A one-dimensional complex A₃BC with contact forces

The real line holds three bosons A of mass 4 and charge −1, one particle B of mass 1 and charge −1 and one particle C of mass 1 and charge 2. H = Σpᵢ²/2mᵢ + Σgᵢⱼδ(xᵢ − xⱼ) over ten pairs (ħ = 1), with the charges' products g(AA) = 1, g(AB) = 1, g(AC) = −2 and g(BC) = −2. Is A₃BC stable, and where is the bottom E of its spectrum?

Decimal bounds are rounded outwards (lower ones down, upper ones up). Percentages come from the printed bounds.

A pair of reduced mass μ has the cusp exp(−κ|x|), with κ = −μg: κ(AA) = −1 × 2 = −2, κ(AB) = −1 × 4/5 = −4/5, κ(AC) = 2 × 4/5 = 8/5 and κ(BC) = 2 × 1/2 = 1. So AC is bound at −½ × 8/5 × 2 = −8/5 and BC is bound at −½ × 1 × 2 = −1.

Hall–Post: the internal kinetic energy is the sum of the pairs' relative ones with weights (mᵢ + mⱼ)/14, and each weight divides that pair's energy. Dropping the AA and AB repulsion leaves E ≥ −3 × (8/5)/(5/14) − 1/(1/7) = −511/25 = −20.4400.

Barta: E is at least the least Hψ/ψ of any positive ψ. The product ψ of the ten cusps cancels every δ, and decays in each gap at the rate a = Σκ of the pairs spanning it. With vᵢ = −∂ᵢ ln ψ/mᵢ, the ten orderings up to reflection have
ordering | a | v | Hψ/ψ = −Σ½mv²
AAABC | −16/5, −12/5, 12/5, 29/5 | 4/5, −1/5, −6/5, −17/5, 29/5 | −671/25
AAACB | −16/5, −12/5, 12/5, −7/5 | 4/5, −1/5, −6/5, 19/5, −7/5 | −311/25
AABAC | −16/5, −12/5, −3/5, 29/5 | 4/5, −1/5, −9/5, −8/5, 29/5 | −623/25
AABCA | −16/5, −12/5, −3/5, −16/5 | 4/5, −1/5, −9/5, 13/5, −4/5 | −191/25
AACAB | −16/5, −12/5, −3, −7/5 | 4/5, −1/5, 3/5, −2/5, −7/5 | −71/25
AACBA | −16/5, −12/5, −3, −16/5 | 4/5, −1/5, 3/5, 1/5, −4/5 | −71/25
ABAAC | −16/5, −3, −3/5, 29/5 | 4/5, −1/5, −3/5, −8/5, 29/5 | −599/25
ABACA | −16/5, −3, −3/5, −16/5 | 4/5, −1/5, −3/5, 13/5, −4/5 | −167/25
ACAAB | −16/5, −3/5, −3, −7/5 | 4/5, −13/5, 3/5, −2/5, −7/5 | −167/25
BAAAC | −7/5, −3, −3/5, 29/5 | 7/5, 2/5, −3/5, −8/5, 29/5 | −599/25
The least value, in AAABC, proves E ≥ −671/25 = −26.8400. The rate between A and A₂BC is −16/5, so ψ is not normalizable and is no trial state.

The v need not be a gradient. Squaring ∂ᵢ + mᵢvᵢ proves E ≥ −max Σ½mv² whenever the separation speeds of two neighbours, before and after their exchange, add up to at least −2g: −2 for AA, −2 for AB, 4 for AC and 4 for BC. The optimum rounds to this, with v reversed and negated in mirror images.
ordering | v | Σ½mv²
AAABC | 0, 0, 0, −2.45, 2.45 | 6.0025
AAACB | 0, 0, −0.98, 2.42, 1.52 | 6.0042
AABAC | −0.01, 0, −1.01, −0.52, 3.12 | 5.91825
AABCA | −0.01, −0.34, −2.77, 0.55, 0.92 | 5.9119
AACAB | −0.18, −1.18, 0.62, 1.22, 0.01 | 6.01865
AACBA | −0.25, −1.19, 0.89, 1.58, 0.81 | 5.91365
ABAAC | −0.01, −0.03, −0.03, −0.74, 3.11 | 5.9337
ABACA | −0.04, −1.44, −0.97, 0.96, 1.12 | 5.8914
ACAAB | −1.14, −1.01, 1.19, 0.19, 0 | 6.01365
BAAAC | 0, 0, 0, −0.77, 3.1 | 5.9908
In BAAAC, for instance, BA has 0 − 0.02 = −0.02 with ABAAC, AA has 2 × 0 = 0, AA has 2 × (−0.77) = −1.54 and AC has 3.87 + 0.13 = 4 with BAACA. Hence E ≥ −6.01865.

For an upper bound, let the rate in a gap depend freely on the two groups that it separates: a = 1.2 for A–A₂BC, 0.01 for B–A₃C, 3.5 for C–A₃B, 2.5 for A₂–ABC, 1.2 for AB–A₂C, 2.5 for AC–A₂B and 3.5 for BC–A₃.
ordering | probability, rounded to sum to 1 | v | Σ½mv² | contacts Σga
AAABC | 0.0004 | −0.3, −0.325, −0.25, 0, 3.5 | 6.641 | 1.2 + 2.5 + 3.5 − 7 = 0.2
AAACB | 0.1264 | −0.3, −0.325, −0.25, 3.49, 0.01 | 6.606 | 1.2 + 2.5 − 7 − 0.02 = −3.32
AABAC | 0.0005 | −0.3, −0.325, 0, −0.25, 3.5 | 6.641 | 1.2 + 2.5 + 2.5 − 7 = −0.8
AABCA | 0.0015 | −0.3, −0.325, 0, 1.3, 0.3 | 1.416 | 1.2 + 2.5 − 5 − 2.4 = −3.7
AACAB | 0.3688 | −0.3, −0.325, 1.3, 0.2975, 0.01 | 1.413 | 1.2 − 5 − 2.4 + 0.01 = −6.19
AACBA | 0.0031 | −0.3, −0.325, 1.3, 0, 0.3 | 1.416 | 1.2 − 5 − 2.4 + 1.2 = −5
ABAAC | 0.0010 | −0.3, 0, −0.325, −0.25, 3.5 | 6.641 | 1.2 + 1.2 + 2.5 − 7 = −2.1
ABACA | 0.0031 | −0.3, 0, −0.325, 1.3, 0.3 | 1.416 | 1.2 + 1.2 − 5 − 2.4 = −5
ACAAB | 0.3688 | −0.3, −1.3, 0.325, 0.2975, 0.01 | 1.413 | −2.4 − 5 + 1.2 + 0.01 = −6.19
BAAAC | 0.1264 | −0.01, −0.2975, −0.325, −0.25, 3.5 | 6.638 | 0.01 + 1.2 + 2.5 − 7 = −3.29
The unrounded entries give E ≤ −2.6994, and sums of 3, 8 and 24 such functions, with identical particles told apart and then symmetrized, give −2.9252, −3.2219 and −3.2992 (2.4 s).

Against E ≤ −3.2992, relative gaps are 520% for Hall–Post, 714% for Barta and 82% for the unrounded v, whose bound is −6.0047 (20 ms). Dropping the AA repulsion lowers that to −7.375. Dropping the AB repulsion lowers that to −6.828.

The same bound on the fragments gives thresholds of at least −5.5629 for B + A₃C, at least −4.3473 for A + A₂BC, at least −3.6942 for AB + A₂C, at least −2.5401 for A₂ + ABC, −8/5 for AC + A₂B, −1 for BC + A₃ and 0 for C + A₃B. The upper bound is not below the value for B + A₃C, so stability is left open.